Density-matrix bounds for fluoramine (H₂NF) as the N–F bond stretches, (6e, 6o)

The model geometry is Cs, with these bond lengths in Å: N–F 1.40; each N–H 1.03. Angles: H1–N–H2 104°, H1–N–F 103°. From there N–F is set to r = 1.2, 1.4, 1.7, 2, 2.4, 2.8 and 3.5 Å, the pieces moving rigidly. At each point H is the Coulomb Hamiltonian of 6 electrons in the 6 natural orbitals of a ¹A′ CASSCF/cc-pVDZ solution, with 6 inner orbitals (5 a′, 1 a″) kept full. This finite model is defined by its integrals in double precision, and its lower bounds say nothing about the continuum.

Orbitals at 1.4 Å (Cs labels; main atomic weights):
1 (a′): σ(N–H); N 2p 54%, H 1s 33%
2 (a″): σ(N–H); N 2p 60%, H 1s 39%
3 (a′): σ(N–F); F 2p 63%, N 2p 33%
4 (a′): σ*(N–F); N 2p 49%, F 2p 31%
5 (a″): σ*(N–H); H 1s 58%, N 2p 35%
6 (a′): σ*(N–H); H 1s 53%, N 2p 22%, non-valence 11%

E(r) is H's lowest singlet eigenvalue, in millihartree (mEh) from −154.970 hartree. The correlation energy will mean its depth below the restricted Hartree–Fock solution of H that is reached from Φ, the closed-shell determinant of these orbitals with most weight in that state. How do the lower bounds hold up along this path, and do MP2 or coupled cluster fall below them?

Energy bounds are rounded outwards (lower ones down, upper ones up), and MP2, CCSD and CCSD(T) energies towards E. The bounds' gaps, and the percentages that follow, come from the printed numbers.

⟨H⟩ is linear in the one- and two-electron density matrices (the moments), so its minimum under conditions that every state obeys is a lower bound, here certified in interval arithmetic. The minimizing moments are called the optimum. With annihilators a, occupations n = a†a and their total N, ⟨B†B⟩ ≥ 0 for any linear combination B of monomials aa (D), a†a† (Q) or a†a (G). For aaa (T1) or a†aa (T2), the three-electron terms cancel in ⟨B†B + BB†⟩ ≥ 0. The moments are spin-invariant, and obey the sum rules ⟨X(N − 6)⟩ = ⟨XS_z⟩ = 0 for X = 1 or a†a.

Full CI gives the trial state Ψ (¹A′), which is numerically exact, so the gaps below are the lower bounds' own slack.
r | natural occupations | weight of Φ | correlation energy | E ≤
1.2 Å | 1.98 1.98 1.98 0.02 0.02 0.02 | 0.97 | 76.8 | −42.333
1.4 Å | 1.98 1.98 1.95 0.05 0.02 0.02 | 0.95 | 90.1 | −90.049
1.7 Å | 1.98 1.98 1.86 0.14 0.02 0.02 | 0.91 | 118 | −71.482
2 Å | 1.98 1.98 1.68 0.32 0.02 0.02 | 0.82 | 159 | −41.666
2.4 Å | 1.98 1.98 1.38 0.62 0.02 0.02 | 0.67 | 227 | −20.969
2.8 Å | 1.98 1.98 1.18 0.82 0.02 0.02 | 0.58 | 281 | −14.499
3.5 Å | 1.98 1.98 1.04 0.96 0.02 0.02 | 0.51 | 335 | −11.849

Lower bounds, with each gap as a share of the correlation energy:
r | DQ | DQG | DQG+T1 | DQG+T1+T2
1.2 Å | −264 (289%) | −46.61 (5.6%) | −43.184 (1.1%) | −42.443 (0.14%)
1.4 Å | −345 (283%) | −94.94 (5.4%) | −91.235 (1.3%) | −90.192 (0.16%)
1.7 Å | −338 (226%) | −77.21 (4.9%) | −72.994 (1.3%) | −71.654 (0.15%)
2 Å | −314 (171%) | −47.85 (3.9%) | −43.045 (0.87%) | −41.833 (0.11%)
2.4 Å | −311 (128%) | −26.98 (2.6%) | −21.957 (0.44%) | −21.095 (0.056%)
2.8 Å | −316 (107%) | −20.36 (2.1%) | −15.223 (0.26%) | −14.592 (0.033%)
3.5 Å | −324 (93%) | −17.61 (1.7%) | −12.357 (0.15%) | −11.922 (0.022%)
mean seconds | 0.03 | 0.06 | 0.1 | 0.5

Next is the DQG optimum, uncertified. An eigenvalue is the least value of a condition's mean square over B with coefficients of norm 1 (– if above −10⁻⁵).
r | DQG gap | largest difference from Ψ's occupations | T1 eigenvalue | T2 eigenvalue | gap closed by T1
1.2 Å | 4.277 | 0.0026 | −0.0028 | −0.0040 | 80%
1.4 Å | 4.891 | 0.0033 | −0.0038 | −0.0056 | 76%
1.7 Å | 5.728 | 0.0039 | −0.0043 | −0.0070 | 74%
2 Å | 6.184 | 0.0044 | −0.0051 | −0.0082 | 78%
2.4 Å | 6.011 | 0.0046 | −0.0056 | −0.010 | 84%
2.8 Å | 5.861 | 0.0045 | −0.0064 | −0.012 | 88%
3.5 Å | 5.761 | 0.0044 | −0.0069 | −0.013 | 91%

At 1.4 Å, Ψ has the leading weights |222000⟩ 0.955, |220200⟩ 0.020, |112011⟩ 0.0080 (digits are occupations of that point's natural orbitals, in order). The DQG optimum violates T2, for example on orbitals 1, 2 [σ(N–H)] and 5 [σ*(N–H)]. Take B₁ = a†₂↓a₅↑a₁↑ and B₂ = a†₁↓a₅↑a₂↑ (braces are anticommutators).
rounded mean of | Ψ | DQG
{B₁†, B₁} = n₁↑(1−n₂↓)n₅↑ + (1−n₁↑)n₂↓(1−n₅↑) = n₂↓ − n₁↑n₂↓ + n₁↑n₅↑ − n₂↓n₅↑ | 0.0115 | 0.0135
{B₂†, B₂} = (1−n₁↓)n₂↑n₅↑ + n₁↓(1−n₂↑)(1−n₅↑) | 0.0018 | 0.0003
{B₁†, B₂} = −[n₅↑ + (1−n₅↑)]a†₁↑a†₁↓a₂↓a₂↑ = −a†₁↑a†₁↓a₂↓a₂↑ | −0.0040 | −0.0049
In the last column the cross term's size exceeds the Cauchy–Schwarz limit √(0.0135×0.0003) = 0.0020. For B = B₁ + 2B₂, ⟨B†B + BB†⟩ = 0.0135 + 4×0.0003 − 4×0.0049 = −0.0049, against 0.0027 in Ψ. Alone, this 2×2 block gives E ≥ −94.86, closing 1.6% of the gap.

That optimum also violates T1, for example on orbitals 1, 2 [σ(N–H)] and 5 [σ*(N–H)]. Take B₁ = a₅↑a₁↓a₁↑ and B₂ = a₅↑a₂↓a₂↑.
rounded mean of | Ψ | DQG
{B₁†, B₁} = n₁↑n₁↓n₅↑ + (1−n₁↑)(1−n₁↓)(1−n₅↑) = 1 − n₁↑ − n₁↓ − n₅↑ + n₁↑n₁↓ + n₁↑n₅↑ + n₁↓n₅↑ | 0.0114 | 0.0140
{B₂†, B₂} = n₂↑n₂↓n₅↑ + (1−n₂↑)(1−n₂↓)(1−n₅↑) | 0.0017 | 0.0005
{B₁†, B₂} = [n₅↑ + (1−n₅↑)]a†₁↑a†₁↓a₂↓a₂↑ = a†₁↑a†₁↓a₂↓a₂↑ | 0.0040 | 0.0049
In the last column the cross term's size exceeds the Cauchy–Schwarz limit √(0.0140×0.0005) = 0.0026. For B = B₁ − 2B₂, ⟨B†B + BB†⟩ = 0.0140 + 4×0.0005 − 4×0.0049 = −0.0036, against 0.0022 in Ψ. Alone, this 2×2 block gives E ≥ −94.89, closing 1.0% of the gap.

At 2 Å, where the DQG gap is largest in mEh, Ψ has the leading weights |222000⟩ 0.820, |220200⟩ 0.154, |112011⟩ 0.0074. The DQG optimum violates T1, for example on orbitals 1, 2 [σ(N–H)] and 5 [σ*(N–H)]. Take B₁ = a₅↑a₂↓a₂↑ and B₂ = a₅↑a₁↓a₁↑.
rounded mean of | Ψ | DQG
{B₁†, B₁} = n₂↑n₂↓n₅↑ + (1−n₂↑)(1−n₂↓)(1−n₅↑) = 1 − n₂↑ − n₂↓ − n₅↑ + n₂↑n₂↓ + n₂↑n₅↑ + n₂↓n₅↑ | 0.0117 | 0.0129
{B₂†, B₂} = n₁↑n₁↓n₅↑ + (1−n₁↑)(1−n₁↓)(1−n₅↑) | 0.0019 | 0.0000
{B₁†, B₂} = [n₅↑ + (1−n₅↑)]a†₂↑a†₂↓a₁↓a₁↑ = a†₂↑a†₂↓a₁↓a₁↑ | 0.0042 | 0.0058
In the last column B₂ has a mean square of about zero, which by Cauchy–Schwarz leaves no room for such a cross term. For B = B₁ − 2B₂, ⟨B†B + BB†⟩ = 0.0129 + 4×0.0000 − 4×0.0058 = −0.0103, against 0.0025 in Ψ. Alone, this 2×2 block gives E ≥ −47.66, closing 3.1% of the gap.

That optimum also violates T2, for example on orbitals 1 [σ(N–H)], 3 [σ(N–F)], 4 [σ*(N–F)] and 5 [σ*(N–H)]. Take B₁ = a†₃↓a₄↓a₁↑ and B₂ = a†₃↓a₅↓a₃↑.
rounded mean of | Ψ | DQG
{B₁†, B₁} = n₁↑(1−n₃↓)n₄↓ + (1−n₁↑)n₃↓(1−n₄↓) = n₃↓ − n₁↑n₃↓ + n₁↑n₄↓ − n₃↓n₄↓ | 0.1655 | 0.1638
{B₂†, B₂} = n₃↑(1−n₃↓)n₅↓ + (1−n₃↑)n₃↓(1−n₅↓) | 0.0017 | −0.0001
{B₁†, B₂} = [(1−n₃↓) + n₃↓]a†₁↑a†₄↓a₅↓a₃↑ = a†₁↑a†₄↓a₅↓a₃↑ | 0.0097 | 0.0195
The last column's −0.0001 for B₂ is already impossible, and the cross term makes it worse. For B = B₁ − 6B₂, ⟨B†B + BB†⟩ = 0.1638 − 36×0.0001 − 12×0.0195 = −0.0738, against 0.1103 in Ψ. Alone, this 2×2 block gives E ≥ −47.69, closing 2.6% of the gap.

At 3.5 Å, Ψ has the leading weights |222000⟩ 0.508, |220200⟩ 0.467, |112011⟩ 0.0048. The DQG optimum violates T1, for example on orbitals 1 [σ(N–H)], 3 [σ(N–F)], 4 [σ*(N–F)] and 5 [σ*(N–H)]. Take B₁ = a₄↓a₄↑a₁↑ and B₂ = a₅↓a₄↑a₃↑.
rounded mean of | Ψ | DQG
{B₁†, B₁} = n₁↑n₄↑n₄↓ + (1−n₁↑)(1−n₄↑)(1−n₄↓) = 1 − n₁↑ − n₄↑ − n₄↓ + n₁↑n₄↑ + n₁↑n₄↓ + n₄↑n₄↓ | 0.4776 | 0.4779
{B₂†, B₂} = n₃↑n₄↑n₅↓ + (1−n₃↑)(1−n₄↑)(1−n₅↓) | 0.0018 | 0.0001
{B₁†, B₂} = [n₄↑ + (1−n₄↑)]a†₁↑a†₄↓a₅↓a₃↑ = a†₁↑a†₄↓a₅↓a₃↑ | −0.0199 | −0.0378
In the last column the cross term's size exceeds the Cauchy–Schwarz limit √(0.4779×0.0001) = 0.0069. For B = B₁ + 8B₂, ⟨B†B + BB†⟩ = 0.4779 + 64×0.0001 − 16×0.0378 = −0.1205, against 0.2744 in Ψ. Alone, this 2×2 block, the better of two tried, gives E ≥ −16.89, closing 12% of the gap.

MP2, CCSD (iterated from the CISD amplitudes) and CCSD(T) are floating-point values for the same H, on the restricted Hartree–Fock solution that Φ relaxes to. A value below a lower bound is marked with the first rung that shows it. Unmarked values lie above E.
r | HOMO–LUMO gap (hartree) | MP2 | CCSD | CCSD(T)
1.2 Å | 1.35 | −25.0 | −42.05 | −42.228
1.4 Å | 1.13 | −68.1 | −89.51 | −89.885
1.7 Å | 0.75 | −36.9 | −70.26 | −71.290
2 Å | 0.52 | 12.2 | −39.70 | −42.03 < DQG+T1+T2
2.4 Å | 0.34 | 55.8 | −18.9 | −24.3 < DQG+T1
2.8 Å | 0.25 | 61.4 | −13.20 | −22.3 < DQG
3.5 Å | 0.17 | 8.8 | −11.709 | −24.7 < DQG
CCSD(T) is below this H's exact energy at 2 Å, 2.4 Å, 2.8 Å and 3.5 Å, at 3.5 Å by at least −11.922 − (−24.7) = 12.778 mEh (3.8% of the correlation energy).

One point's lower bound and another's upper bound enclose E(3.5 Å) − E(1.4 Å), which the trial energies put at 78.2.
conditions | at least | at most | width over that
DQG | −17.61 − (−90.049) = 72.439 | −11.849 − (−94.94) = 83.091 | 14%
DQG+T1 | −12.357 − (−90.049) = 77.692 | −11.849 − (−91.235) = 79.386 | 2.2%
DQG+T1+T2 | −11.922 − (−90.049) = 78.127 | −11.849 − (−90.192) = 78.343 | 0.28%
DQG proves that 1.4 Å is the lowest of these points in this orbital space, whereas DQ cannot rule out 1.2 Å, 1.7 Å, 2 Å, 2.4 Å, 2.8 Å or 3.5 Å.